Handy–Bessis bounds for the potential −6x² − 10x on −1 < x < 1

A particle is held in −1 < x < 1 by hard walls, where ψ = 0. It has H = ½p² + V, with V = −6x² − 10x and ħ = m = 1. Bound the lowest level, E₀.

Bounds, including derived ones, are rounded outwards (lower ones down, upper ones up). Widths and widening factors come from the printed numbers.

The lowest state has no node, so μₜ = ∫xᵗψ dx are the moments of a positive measure. For a test function h, (H − E)h = R with
  R = −0.5h″ + (−6x² − 10x − E)h.
At E = E₀, ∫Rψ dx = −σ₋h(−1) − σ₊h(1), where σ₋ = 0.5|ψ′| at x = −1 and σ₊ = 0.5|ψ′| at x = 1. Taking h = xᵗ gives
  −6μₜ₊₂ − 10μₜ₊₁ − Eμₜ − 0.5t(t − 1)μₜ₋₂ + σ₋·(−1)ᵗ + σ₊ = 0
With μ₀ = 1, in terms of E, μ₁, μ₂ and μ₃,
  σ₊ = 0.5E + 5μ₁ + 0.5Eμ₁ + 8μ₂ + 3μ₃
  σ₋ = 0.5E + 5μ₁ − 0.5Eμ₁ − 2μ₂ − 3μ₃
  μ₄ = (−1 + E + 10μ₁ + 6μ₂ − Eμ₂ − 10μ₃)/6
  μ₅ = (5 − 5E − 59μ₁ + 3Eμ₁ + 5Eμ₂ + 68μ₃ − 3Eμ₃)/18

Their Hankel matrix must be positive, also when weighted by 1 − x². For instance,
  μ₂μ₄ − μ₃² = (−μ₂ + Eμ₂ + 10μ₁μ₂ + 6μ₂² − Eμ₂² − 10μ₂μ₃ − 6μ₃²)/6 ≥ 0
Where that fails, some h has R > 0 and is not negative at a wall, which the integral above forbids at E₀. At E = −4.6,
  h = −x⁴ − 10x³ + 9x² − 0.1x + 2.11
  h″ = −12x² − 60x + 18
  R = 6x⁶ + 70x⁵ + 41.4x⁴ − 135.4x³ + 35.74x² + 8.44x + 0.706
R is positive for −1 < x < 1, with minimum 0.016 at x ≈ 0.674. As h > 0 too, the local energy E + R/h exceeds E, and E₀ > −4.6 (Barta).
At E = −2,
  h = −x⁶ + 0.6x⁵ + 1.6x⁴ − 0.1x³ − 0.4x² − 0.62x − 0.077
  h″ = −30x⁴ + 12x³ + 19.2x² − 0.6x − 0.8
  R = 6x⁸ + 6.4x⁷ − 17.6x⁶ − 14.2x⁵ + 21.6x⁴ + 1.52x³ − 3.738x² − 0.17x + 0.246
R is positive for −1 < x < 1, with minimum 0.016 at x ≈ 0.353. Here h(−1) = 0.243 and h(1) = 0.003, and h changes sign at x ≈ −0.135 and just inside the wall. Kept only where h < 0, so that hR < 0, the test function is a trial state of energy below E, so E₀ < −2.
At E = −2.9,
  h = −x⁸ − 3x⁷ − 0.4x⁶ + 6x⁵ + 5.6x⁴ − 3.2x² − 3.04x − 0.958
  h″ = −56x⁶ − 126x⁵ − 12x⁴ + 120x³ + 67.2x² − 6.4
  R = 6x¹⁰ + 28x⁹ + 29.5x⁸ − 40.7x⁷ − 66.76x⁶ + 24.4x⁵ + 41.44x⁴ − 9.76x³ − 6.732x² + 0.764x + 0.4218
R is positive for −1 < x < 1, with minimum 0.012 at x ≈ 0.800. Here h(−1) = 0.082 and h(1) = 0.002, and h changes sign at x ≈ −0.571 and just inside the wall, so E₀ < −2.9.
The table has the best bounds found as more moments are used, each with an exactly checked h. Diagonalization guides the search for E. The interval's width is relative to the first excitation energy, E₁ − E₀ ≈ 7.12.

moments up to | matrix size | E₀ | width | seconds
x² | 2 | ≥ −16.1 | — | 0.04
x⁴ | 3 | ≥ −9.3 | — | 0.05
x⁶ | 4 | [−4.2, 3.3] | 1.1 | 0.06
x⁸ | 5 | [−3.9, −2.2] | 0.24 | 0.06
x¹⁰ | 6 | [−3.17, −2.93] | 0.034 | 0.07
x¹² | 7 | [−3.041, −3.007] | 0.0048 | 0.08
x¹⁴ | 8 | [−3.0273, −3.0228] | 6.3×10⁻⁴ | 0.09
x¹⁶ | 9 | [−3.02547, −3.02522] | 3.5×10⁻⁵ | 0.1
x²⁰ | 11 | [−3.02533523, −3.02533449] | 1.0×10⁻⁷ | 0.2

With moments up to x¹⁰: leaving out the matrix weighted by 1 − x² widens the interval to [−3.39, −2.93], by a factor of 1.9.

Let E* be the lowest level for V = −6x² − 5x. With test functions h,
  R = −0.5h″ + (−6x² − 5x − E)h
  −6μₜ₊₂ − 5μₜ₊₁ − Eμₜ − 0.5t(t − 1)μₜ₋₂ + σ₋·(−1)ᵗ + σ₊ = 0
  σ₊ = 0.5E + 2.5μ₁ + 0.5Eμ₁ + 5.5μ₂ + 3μ₃
  σ₋ = 0.5E + 2.5μ₁ − 0.5Eμ₁ + 0.5μ₂ − 3μ₃
  μ₄ = (−1 + E + 5μ₁ + 6μ₂ − Eμ₂ − 5μ₃)/6
At E = −2,
  h = −x⁴ − 2x³ + x² + x + 1.04
  h″ = −12x² − 12x + 2
  R = 6x⁶ + 17x⁵ + 2x⁴ − 15x³ − 3.24x² + 2.8x + 1.08
R is positive for −1 < x < 1, with minimum 0.18 at x ≈ 0.633. Also h > 0, so E* > −2.
At E = 0,
  h = −x⁶ + 2x⁴ + x³ − 0.6x² − 1.05x − 0.33
  h″ = −30x⁴ + 24x² + 6x − 1.2
  R = 6x⁸ + 5x⁷ − 12x⁶ − 16x⁵ + 13.6x⁴ + 9.3x³ − 4.77x² − 1.35x + 0.6
R is positive for −1 < x < 1, with minimum 0.037 at x ≈ 0.383. Here h(−1) = 0.12 and h(1) = 0.02, and h changes sign at x ≈ −0.443 and 0.993, so E* < 0.
Moments up to x²⁰ put E* in [−0.79280329, −0.79280289], and E* − E₀ in [2.23253120, 2.23253234].